Three charges in a plane, odd under reflection: a lower bound from the local energy, built term by term

Particles 1, 2 and 3 move in the xy plane with masses 1, 2 and 2 and charges −1, −1 and 4, and their centre of mass is at rest. The distances of 1 and 2 from 3 are a and b, and from each other u. Throughout, ∇² stands for Σ∇ᵢ²/mᵢ and ∇f·∇g for Σ∇ᵢf·∇ᵢg/mᵢ, summed over the moving particles. E is the lowest level with orbital angular momentum 0 whose spatial wave function is odd under y → −y. In units with ħ = 1, in which the Coulomb energy of unit charges at unit distance is 1,
  H = −∇²/2 + V, with V = −4/a − 4/b + 1/u.
A large variational calculation gives E ≈ −5.17999 (computed), and the continuum for this symmetry starts at −32/9 (the symmetry rules out s orbitals). The task is to prove a lower bound without a basis set.

The configurations are |a − b| ≤ u ≤ a + b. The cosines of the triangle's angles at 1, 2 and 3 are c₁ = (a² + u² − b²)/(2au), c₂ = (b² + u² − a²)/(2bu) and c = (a² + b² − u²)/(2ab). The Cartesian coordinates x₁, y₁, x₂, y₂ are measured from 3. The lowest state is unique and has no nodes beyond those that its symmetry forces, so it is χ times a function of a, b and u, where χ = x₁y₂ − y₁x₂. As ∇²χ = 0, ∇²(χf) = χΔf, where Δf = ∇²f + 2∇χ·∇f/χ. Then
  |∇a|² = 3/2, |∇b|² = 1, |∇u|² = 3/2, ∇a·∇b = c/2, ∇a·∇u = c₁, ∇b·∇u = c₂/2, Δa = 9/(2a), Δb = 3/b, Δu = 9/(2u).

The local energy of φ = χ exp(−S) is
  W = Hφ/φ = V + ΔS/2 − |∇S|²/2.
For any state ψ of this form, integration by parts gives ⟨ψ|H − W|ψ⟩ = ∫|∇ψ − ψ∇φ/φ|²/2 ≥ 0, so E ≥ inf W (Barta's inequality). Here S must be finite inside the region. It may have cusps, but no kink across a surface, which would add a delta function to W. W is concave in the coefficients of S, so optimizing them is a convex problem with one constraint for each configuration, and only a few constraints are active. Adding a multiple of f to S changes W at the rate Δf/2 − ∇S·∇f. It can raise the best bound by at most its coefficient times the sum of these rates, weighted by the active constraints' Lagrange multipliers. Limits are for ε → 0⁺. Where W diverges, the constraint is that its leading coefficient is not negative, and the rates are those of that coefficient. The rates use the printed coefficients. Multipliers and optimized values are only computed. The multipliers add up to 1, apart from those where W diverges, and negligible ones are left out. “Proved” means that W ≥ the bound, with its denominators cleared, was verified rigorously for all configurations by Bernstein subdivision. Proved bounds are rounded down, and the gaps and their percentages come from the bounds and E as printed.

Start with S = αa + βb + γu, for which
  W = (9α − 16)/(4a) + (3β − 8)/(2b) + (9γ + 4)/(4u) − 3α²/4 − β²/2 − 3γ²/4 − αβc/2 − αγc₁ − βγc₂/2.
With γ = 0, β = 2.67 and α = 1.8, E ≥ −8.4 is proved, which leaves a gap of 3.2 to the computed E.
At the optimum, the active constraints are:
  (1) a = 1/ε + 1, b = 1, u = 1/ε (particle 1 far away, in line on the same side of 3): W → −3α²/4 − αβ/2 − αγ − β²/2 + βγ/2 − 3γ²/4 + 3β/2 − 4, multiplier 0.5
  (2) a = 1, b = 1/ε + 1, u = 1/ε (particle 2 far away, in line on the same side of 3): W → −3α²/4 − αβ/2 + αγ − β²/2 − βγ/2 − 3γ²/4 + 9α/4 − 4, multiplier 0.5
  (3) a = 1 + ε, b = ε, u = 1 (particle 2 at 3, in line on the same side of 3): εW → 3β/2 − 4, multiplier 1.9
  (4) a = ε, b = 1 + ε, u = 1 (particle 1 at 3, in line on the same side of 3): εW → 9α/4 − 4, multiplier 1.3
Constraint (1) lies on a = 1/ε + ℓ, b = ℓ, u = 1/ε for some ℓ, where
  W → (3β − 8)/(2ℓ) − (0.5α + β − 0.5γ)²/2 − 5(α + γ)²/8.

Each new term comes from a scan of simple ones, with constants sized from the variational wave function. Every candidate in turn is added, with all the coefficients roughly optimized, and one is picked by how much of the gap it closes, with a penalty for a long Δf. The other candidates shown are sampled afterwards, favouring those that gain, but leaving out any that beat it or nearly tie. Pairs of the candidates shown are tried too, though some may be skipped. A pair is kept only if it looks clearly better than those tried that include the term picked and have no tiny coefficient. The search also tries dropping a term that it added earlier, or changing any constant in it. These tries are reported only when they are adopted.

Round 1. About 190 candidates are tried for a term δf, including these:
  f = b²/(a + u), Δf = 8/(a + u) − 9b²/(2a(a + u)²) − 9b²/(2u(a + u)²) − 2b(c + c₂)/(a + u)² + 2b²(3 + 2c₁)/(a + u)³.
  f = a²/(b + u), Δf = 12/(b + u) − 3a²/(b(b + u)²) − 9a²/(2u(b + u)²) − 2a(c + 2c₁)/(b + u)² + a²(5 + 2c₂)/(b + u)³.
  f = u/(5 + a + b), Δf = 9/(2u(5 + a + b)) − (2c₁ + c₂)/(5 + a + b)² − 9u/(2a(5 + a + b)²) − 3u/(b(5 + a + b)²) + u(5 + 2c)/(5 + a + b)³.
  f = ln(5 + b + u), Δf = 3/(b(5 + b + u)) + 9/(2u(5 + b + u)) − (5 + 2c₂)/(2(5 + b + u)²).
  f = ln(0.3 + b²), Δf = 8/(0.3 + b²) − 4b²/(0.3 + b²)².
One more from the sample is left out, because its weighted sum of rates is unreliable.
With all the coefficients optimized again:
  f | rates at (1), (2), (3), (4) | weighted sum | best δ | bound
  b²/(a + u) | 0, −5.8, 0, −2.3 | −5.9 | −0.32 | −7.8
  a²/(b + u) | −5.5, 0, −1.5, 0 | −5.6 | −0.35 | −7.3
  u/(5 + a + b) | 0, 0, −0.042, −0.063 | −0.16 | no gain (meaning under about 1% of what is left to gain)
  ln(5 + b + u) | 0, 0, 0.25, 0 | 0.48 | no gain
  ln(0.3 + b²) | −3.6, 0, 0, 0 | −1.8 | no gain
Keep a²/(b + u), so that S = αa + βb + γu + δa²/(b + u).
With δ = −0.35, γ = 0.7, β = 2.4 and α = 1.78, E ≥ −7.4 is proved, which leaves a gap of 2.2.
At the optimum, the active constraints are:
  (1) a = 1/ε, b = 1/ε² + 1/ε, u = 1/ε² (both far away, in line on the same side of 3): W → −3α²/4 − αβ/2 + αγ − β²/2 − βγ/2 − 3γ²/4, multiplier 0.83
  (2) a = 1/ε², b = 1/ε² + 1/ε, u = 1/ε (both far away, in line on the same side of 3): W → −3α²/4 − αβ/2 + αγ − 7αδ/2 − β²/2 − βγ/2 + βδ/2 − 3γ²/4 + 4γδ − 23δ²/4, multiplier 0.17
  (3) a = ε, b = 1 + ε, u = 1 (particle 1 at 3, in line on the same side of 3): εW → 9α/4 − 4, multiplier 0.89
  (4) a = ε, b = 0.165ε, u = 1.165ε (both at 3, in line on opposite sides of 3): the coefficient of 1/ε in W, multiplier 0.4

Round 2. About 190 candidates are tried for a term ηf, including these:
  f = b²/(2 + b), Δf = 8/(2 + b) − 7b/(2 + b)² + 2b²/(2 + b)³.
  f = ln(2 + b + u), Δf = 3/(b(2 + b + u)) + 9/(2u(2 + b + u)) − (5 + 2c₂)/(2(2 + b + u)²).
  f = a²/(1 + b + u), Δf = 12/(1 + b + u) − 3a²/(b(1 + b + u)²) − 9a²/(2u(1 + b + u)²) − 2a(c + 2c₁)/(1 + b + u)² + a²(5 + 2c₂)/(1 + b + u)³.
  f = a²/(1 + a + b + u), Δf = 12/(1 + a + b + u) − 3a²/(b(1 + a + b + u)²) − 9a²/(2u(1 + a + b + u)²) − a(21 + 4c + 8c₁)/(2(1 + a + b + u)²) + 2a²(4 + c + 2c₁ + c₂)/(1 + a + b + u)³.
Two more from the sample are left out, because their weighted sums of rates are unreliable.
With all the coefficients optimized again:
  f | rates at (1), (2), (3), (4) | weighted sum | best η | bound
  b²/(2 + b) | −3.6, −3.8, 0, 0 | −3.6 | −0.70 | −5.79
  ln(2 + b + u) | 0, 0, 0, 5.5 | 2.2 | 1.3 | −6.30
  a²/(1 + b + u) | 0, 1.8, 0, 0 | 0.31 | no gain
  a²/(1 + a + b + u) | 0, −0.038, 0, 0 | −0.0065 | no gain
Keep b²/(2 + b), so that S = αa + βb + γu + δa²/(b + u) + ηb²/(2 + b).
With η = −0.7, δ = −0.46, γ = 0.33, β = 2.55 and α = 1.86, E ≥ −5.81 is proved, which leaves a gap of 0.63.
At the optimum, the active constraints are:
  (1) a = 1.29, b = 0.44, u = 1.31 (83° apart as seen from 3): multiplier 0.75
  (2) a = 0.28, b = 1.33, u = 1.05 (in line on the same side of 3): multiplier 0.17
  (3) a = 1/ε, b = 1/ε² + 1/ε, u = 1/ε² (both far away, in line on the same side of 3): W → −3α²/4 − αβ/2 + αγ − αη/2 − β²/2 − βγ/2 − βη − 3γ²/4 − γη/2 − η²/2, multiplier 0.06
  (4) a = 1/ε + 0.6, b = 0.6, u = 1/ε (particle 1 far away, in line on the same side of 3): multiplier 0.02

Round 3. About 180 candidates are tried for a term ζf, including these:
  f = au/(1 + a + b + u).
  f = u²/(a + b), Δf = 12/(a + b) − 9u²/(2a(a + b)²) − 3u²/(b(a + b)²) − 2u(2c₁ + c₂)/(a + b)² + u²(5 + 2c)/(a + b)³.
  f = b²/(a + u).
  f = 1/(1 + a + b + u), Δf = −9/(2a(1 + a + b + u)²) − 3/(b(1 + a + b + u)²) − 9/(2u(1 + a + b + u)²) + 2(4 + c + 2c₁ + c₂)/(1 + a + b + u)³.
  f = bu/(a + b + u), Δf = 9b/(2u(a + b + u)) + 3u/(b(a + b + u)) + c₂/(a + b + u) − 9bu/(2a(a + b + u)²) − b(15 + 4c₁ + 2c₂)/(2(a + b + u)²) − u(5 + c + c₂)/(a + b + u)² + 2bu(4 + c + 2c₁ + c₂)/(a + b + u)³.
  f = 1/(3 + a + b + u), Δf = −9/(2a(3 + a + b + u)²) − 3/(b(3 + a + b + u)²) − 9/(2u(3 + a + b + u)²) + 2(4 + c + 2c₁ + c₂)/(3 + a + b + u)³.
With all the coefficients optimized again:
  f | rates at (1), (2), (3), (4) | weighted sum | best ζ | bound
  au/(1 + a + b + u) | −0.36, 1.1, −1.7, −1.0 | −0.21 | −0.44 | −5.74
  u²/(a + b) | 0.018, 4.2, 7.2, 2.3 | 1.2 | 0.17 | −5.68
  b²/(a + u) | 0.69, −11, −2.9, 0 | −1.5 | −0.071 | −5.71
  1/(1 + a + b + u) | 0.13, −0.29, 0, 0 | 0.048 | no gain
  bu/(a + b + u) | 0.136, −0.619, 0.22, −0.150 | 0.0070 | no gain
  1/(3 + a + b + u) | 0.044, −0.13, 0, 0 | 0.011 | no gain
Keep u²/(a + b), so that S = αa + βb + γu + δa²/(b + u) + ηb²/(2 + b) + ζu²/(a + b).
With ζ = 0.2, η = −1, δ = −0.48, γ = 0, β = 2.84 and α = 1.98, E ≥ −5.7 is proved, which leaves a gap of 0.52.
At the optimum, the active constraints are:
  (1) a = 1.89, b = 0.57, u = 1.84 (76° apart as seen from 3): multiplier 0.78
  (2) a = 0.48, b = 1.43, u = 0.95 (in line on the same side of 3): multiplier 0.17
  (3) a = 0.21, b = 0.14, u = 0.35 (in line on opposite sides of 3): multiplier 0.05
  (4) a = ε, b = 1 + ε, u = 1 (particle 1 at 3, in line on the same side of 3): εW → 9α/4 − 9ζ/4 − 4, multiplier 0.13

Round 4. About 180 candidates are tried for a term κf, including these:
  f = a²/(1 + a + b + u).
  f = au/(a + u), Δf = (9a⁴ + 7a³u − 4ab²u + 7au³ + 9u⁴)/(2au(a + u)³).
  f = ln(0.5 + a), Δf = 9/(2a(0.5 + a)) − 3/(2(0.5 + a)²).
  f = a²/(10 + a + b + u), Δf = 12/(10 + a + b + u) − 3a²/(b(10 + a + b + u)²) − 9a²/(2u(10 + a + b + u)²) − a(21 + 4c + 8c₁)/(2(10 + a + b + u)²) + 2a²(4 + c + 2c₁ + c₂)/(10 + a + b + u)³.
With all the coefficients optimized again:
  f | rates at (1), (2), (3), (4) | weighted sum | best κ | bound
  a²/(1 + a + b + u) | −0.59, 0.62, 2.7, 0 | −0.22 | −1.5 | −5.56
  au/(a + u) | −0.615, −0.0476, 3.54, 2.25 | −0.018 | no gain
  ln(0.5 + a) | −0.70, 0.47, 12, 4.5 | 0.72 | 0.41 | −5.59
  a²/(10 + a + b + u) | −0.25, 0.20, 0.50, 0 | −0.14 | −0.62 | −5.65
Keep a²/(1 + a + b + u), so that S = αa + βb + γu + δa²/(b + u) + ηb²/(2 + b) + ζu²/(a + b) + κa²/(1 + a + b + u).
With κ = −1.5, ζ = 0.2, η = −1.2, δ = 0.007, γ = 0.06, β = 2.9 and α = 2.09, E ≥ −5.58 is proved, which leaves a gap of 0.40.
At the optimum, the active constraints are:
  (1) a = 1.74, b = 0.42, u = 1.66 (72° apart as seen from 3): multiplier 0.415
  (2) a = 0.42, b = 1.3, u = 0.88 (in line on the same side of 3): multiplier 0.34
  (3) a = 1/ε, b = 0.42, u = 1/ε + 0.42 (particle 1 far away, in line on opposite sides of 3): multiplier 0.24
  (4) a = 0.7, b = 0.3, u = 1 (in line on opposite sides of 3): multiplier 0.005
  (5) a = ε + ε², b = ε², u = ε (both at 3, in line on the same side of 3): ε²W → 3β/2 − 3δ/2 − 3ζ/2 − 4, multiplier 0.04
Constraint (3) lies on a = 1/ε, b = ℓ, u = 1/ε + ℓ for some ℓ, where
  W → (12β − 12δ − 12ζ − 3κ − 32)/(8ℓ) − 5(α + γ + δ + ζ + 0.5κ)²/8 + 4η/(2 + ℓ) − 7ηℓ/(2(2 + ℓ)²) + ηℓ²/(2 + ℓ)³ − (0.5α − β − 0.5γ + 2.5δ − 0.5ζ + 0.75κ − 2ηℓ/(2 + ℓ) + ηℓ²/(2 + ℓ)²)²/2.

Round 5. The term a²/(b + u) now adds little, as the others alone can reach −5.56.
Drop it, so that S = αa + βb + γu + ηb²/(2 + b) + ζu²/(a + b) + κa²/(1 + a + b + u).
With κ = −1.5, ζ = 0.2, η = −1.2, γ = 0.05, β = 2.87 and α = 2.08, E ≥ −5.58 is proved, which leaves a gap of 0.40.
At the optimum, the active constraints are:
  (1) a = 1.78, b = 0.41, u = 1.71 (74° apart as seen from 3): multiplier 0.43
  (2) a = 0.43, b = 1.33, u = 0.9 (in line on the same side of 3): multiplier 0.34
  (3) a = 1/ε, b = 0.42, u = 1/ε + 0.42 (particle 1 far away, in line on opposite sides of 3): multiplier 0.21
  (4) a = 0.74, b = 0.28, u = 1.02 (in line on opposite sides of 3): multiplier 0.02
  (5) a = ε + ε², b = ε², u = ε (both at 3, in line on the same side of 3): ε²W → 3β/2 − 3ζ/2 − 4, multiplier 0.015

Round 6. About 180 candidates are tried for a term δf, including these:
  f = au/(1 + a + b + u).
  f = b²/(3 + a + u)², Δf = 8/(3 + a + u)² − 9b²/(a(3 + a + u)³) − 9b²/(u(3 + a + u)³) − 4b(c + c₂)/(3 + a + u)³ + 6b²(3 + 2c₁)/(3 + a + u)⁴.
  f = au/(1 + a + u)², Δf = 9a/(2u(1 + a + u)²) + 9u/(2a(1 + a + u)²) + 2c₁/(1 + a + u)² − a(15 + 4c₁)/(1 + a + u)³ − u(15 + 4c₁)/(1 + a + u)³ + 6au(3 + 2c₁)/(1 + a + u)⁴.
  f = (b − u)²/(0.5 + a), Δf = 6(b − u)/(b(0.5 + a)) − 9(b − u)/(u(0.5 + a)) + (5 − 2c₂)/(0.5 + a) − 9(b − u)²/(2a(0.5 + a)²) + 2(2c₁ − c)(b − u)/(0.5 + a)² + 3(b − u)²/(0.5 + a)³.
With all the coefficients optimized again:
  f | rates at (1), (2), (3), (4), (5) | weighted sum | best δ | bound
  au/(1 + a + b + u) | −0.52, 0.38, −1.2, 0.069, 0 | −0.35 | −0.42 | −5.49
  b²/(3 + a + u)² | 0.045, −0.47, 0, 0.12, 0 | −0.14 | −1.1 | −5.46
  au/(1 + a + u)² | −0.064, 0.0012, 0, −0.0025, 0 | −0.027 | −1.3 | −5.54
  (b − u)²/(0.5 + a) | −0.32, −4.3, −7.8, −5.6, 0 | −3.3 | −0.033 | −5.50
Keep b²/(3 + a + u)², so that S = αa + βb + γu + ηb²/(2 + b) + ζu²/(a + b) + κa²/(1 + a + b + u) + δb²/(3 + a + u)².
With δ = −1.1, κ = −1.4, ζ = 0.23, η = −0.9, γ = 0.01, β = 2.9 and α = 2.05, E ≥ −5.47 is proved, which leaves a gap of 0.29.
At the optimum, the active constraints are:
  (1) a = 1.65, b = 0.58, u = 1.51 (66° apart as seen from 3): multiplier 0.59
  (2) a = 0.57, b = 1.07, u = 0.92 (59° apart as seen from 3): multiplier 0.24
  (3) a = 0.4, b = 0.4, u = 0.8 (in line on opposite sides of 3): multiplier 0.15
  (4) a = 0.1/ε, b = 1.1/ε, u = 1/ε (both far away, in line on the same side of 3): multiplier 0.02
  (5) a = ε + ε², b = ε², u = ε (both at 3, in line on the same side of 3): ε²W → 3β/2 − 3ζ/2 − 4, multiplier 0.15

Round 7. About 180 candidates are tried for a term νf, including these:
  f = au/(a + u).
  f = ln(0.5 + a + b − u), Δf = 9/(2a(0.5 + a + b − u)) + 3/(b(0.5 + a + b − u)) − 9/(2u(0.5 + a + b − u)) − (4 + c − 2c₁ − c₂)/(0.5 + a + b − u)².
  f = ln(3 + b² + u²), Δf = 2(30 + a² + 7b² + 6u²)/(3 + b² + u²)².
  f = ln(0.2 + a + b − u), Δf = 9/(2a(0.2 + a + b − u)) + 3/(b(0.2 + a + b − u)) − 9/(2u(0.2 + a + b − u)) − (4 + c − 2c₁ − c₂)/(0.2 + a + b − u)².
With all the coefficients optimized again:
  f | rates at (1), (2), (3), (4), (5) | weighted sum | best ν | bound
  au/(a + u) | −0.46, −0.0084, 1.5, −2.6, 0 | −0.10 | −0.12 | −5.454
  ln(0.5 + a + b − u) | −1.9, −2.3, 13, 0, 3 | 0.73 | 0.052 | −5.438
  ln(3 + b² + u²) | 0.037, 0.0065, 0.61, 0, 0 | 0.11 | 0.80 | −5.413
  ln(0.2 + a + b − u) | −2.9, −3.6, 33, 0, 7.5 | 3.5 | 0.020 | −5.419
Keep ln(3 + b² + u²), so that S = αa + βb + γu + ηb²/(2 + b) + ζu²/(a + b) + κa²/(1 + a + b + u) + δb²/(3 + a + u)² + ν ln(3 + b² + u²).
With ν = 0.8, δ = −4.6, κ = −1.4, ζ = 0.2, η = −0.95, γ = −0.38, β = 2.87 and α = 1.99, E ≥ −5.43 is proved, which leaves a gap of 0.25.

So far, S = 1.99a + 2.87b − 0.38u − 0.95b²/(2 + b) + 0.2u²/(a + b) − 1.4a²/(1 + a + b + u) − 4.6b²/(3 + a + u)² + 0.8 ln(3 + b² + u²)
gives E ≥ −5.43. The gap is 7.8% of the first one, and 15% of the binding energy. Optimized, all the terms give −5.41, and leaving out one that was added earlier would give:
  without b²/(2 + b): −8.2
  without u²/(a + b): −5.62
  without a²/(1 + a + b + u): −8.3
  without b²/(3 + a + u)²: −5.56

The search went further. Those steps are left out, as each gained little or was not proved, but they did lead to a better bound. The best one proved is E ≥ −5.4, which leaves a gap of 0.22, and comes from
  S = 2.073a + 2.85b − 0.42u − 0.8b²/(2 + b) + 0.17u²/(a + b) − 1.44a²/(1 + a + b + u) − 3.4b²/(3 + a + u)² + 0.4 ln(3 + b² + u²) + 0.5u²/(1 + a + b + u).